Casimir inequalities for the spin-½ Heisenberg polyacene strip

Each cell n ∈ ℤ has spins aₙ, bₙ, cₙ and dₙ of length ½ (ħ = 1), and

H = Σₙ [2 (aₙ·cₙ + bₙ·dₙ + cₙ·aₙ₊₁ + dₙ·bₙ₊₁) + 3 aₙ·bₙ].

Bound the ground-state energy per cell, e, in exact rationals by adding angular momenta.

Bounds and percentage ranges are rounded outwards (lower ends down, upper ends up), but a fraction's decimal after ≈ is rounded to the nearest. The gap and percentages come from the printed bounds.

Averaged over n, let x = ⟨aₙ·cₙ + bₙ·dₙ + cₙ·aₙ₊₁ + dₙ·bₙ₊₁⟩/4 and y = ⟨aₙ·bₙ⟩, so that e = 8x + 3y. A block here is two groups of spins, with one coupling inside each and one between them. The pairs in a group of total length A add up to [A(A + 1) − Σs(s + 1)]/2, and groups of lengths A ≥ B have a scalar product in [−B(A + 1), AB]. A block's lowest level, averaged over its images under the lattice's symmetries, is a linear inequality on the means, and a linear program combines these.

Single bonds give x ≥ −3/4 and y ≥ −3/4, so e ≥ −6 − 9/4 = −33/4 = −8.25.

Blocks of three spins:
- c₁·(a₁ + a₂) ≥ −½×(1 + 1), so x ≥ −1/2 (the last optimum had −3/4).
- a₁·(b₁ + c₁) ≥ −½×(1 + 1), so x + y ≥ −1 (was −3/2).
Then e = 5x + 3(x + y) ≥ −5/2 − 3 = −11/2 = −5.5. An optimal point is x = −1/2, y = −1/2.

Blocks of four spins:
- a₂·(c₁ + b₂ + c₂) ≥ −½×(3/2 + 1), so 2x + y ≥ −5/4 (was −3/2).
Then e = 2x + 3(2x + y) ≥ −1 − 15/4 = −19/4 = −4.75. An optimal point is x = −1/2, y = −1/4. Such blocks of five or six gain nothing in x and y alone.

All two-group blocks of up to six among seven consecutive spins (ordered a₁, b₁, c₁, d₁, a₂, …), with 10 unknowns, stay at −19/4.

From above, take products of blocks in which two groups at full length are coupled to their least total spin. The projection theorem gives the moments, and a bond between blocks has their product. Periods of 1 and 2 cells were searched.
- Single spins, repeated every cell: point a₁, d₁ up and b₁, c₁ down. Then x = −1/4 and y = −1/4, so e ≤ −11/4 = −2.75.
- Pairs, repeated every cell: couple a₁ with c₁ to a singlet, so that ⟨a₁·c₁⟩ = −3/4; likewise b₁ with d₁. Then x = (−2×3/4 + 2×0)/4 = −3/8 and y = 0, so e ≤ −3.
- Up to five spins, repeated every two cells: couple d₁ + a₂ + d₂ (spin 3/2) with b₂ to total spin 1, pointing down, so that, for example, ⟨d₁·b₂⟩ = −5/12, ⟨dᶻ₁⟩ = −5/12 and ⟨bᶻ₂⟩ = 1/4; likewise c₂ + b₃ + c₃ with a₃, pointing up. Then x = (−4×5/12 − 4×25/144)/8 = −85/288 and y = −5/12, so e ≤ −65/18 ≈ −3.6111.

Numerically, weighted clusters of 13 spins certify e ≥ −4.348 (0.6 s for the best cluster tried), and a matrix-product state of bond dimension 32 certifies e ≤ −4.267 (1 s). The gap between the rational bounds −19/4 and −65/18 is 1.14, about 27% of |e| ≈ 4.267. By the numerical bounds, the rational lower bound's own error is 35 to 43% of that gap.

The matrix-product state has x = −0.3827 and y = −0.4020 (uncertified). Its excess over −19/4 is the sum of each inequality's slack times its multiplier:

inequality | slack | multiplier | product
x ≥ −1/2 | 0.1173 | 2 | 0.2346
2x + y ≥ −5/4 | 0.0826 | 3 | 0.2478

These products, from the rounded means, add up to 0.4824.

With coupling J on the y bonds, e = 8x + Jy. The inequalities above give:

J | optimal x, y | e ≥
0 to 4 | −1/2, −1/4 | −4 − (1/4)J
4 to 8 | −1/4, −3/4 | −2 − (3/4)J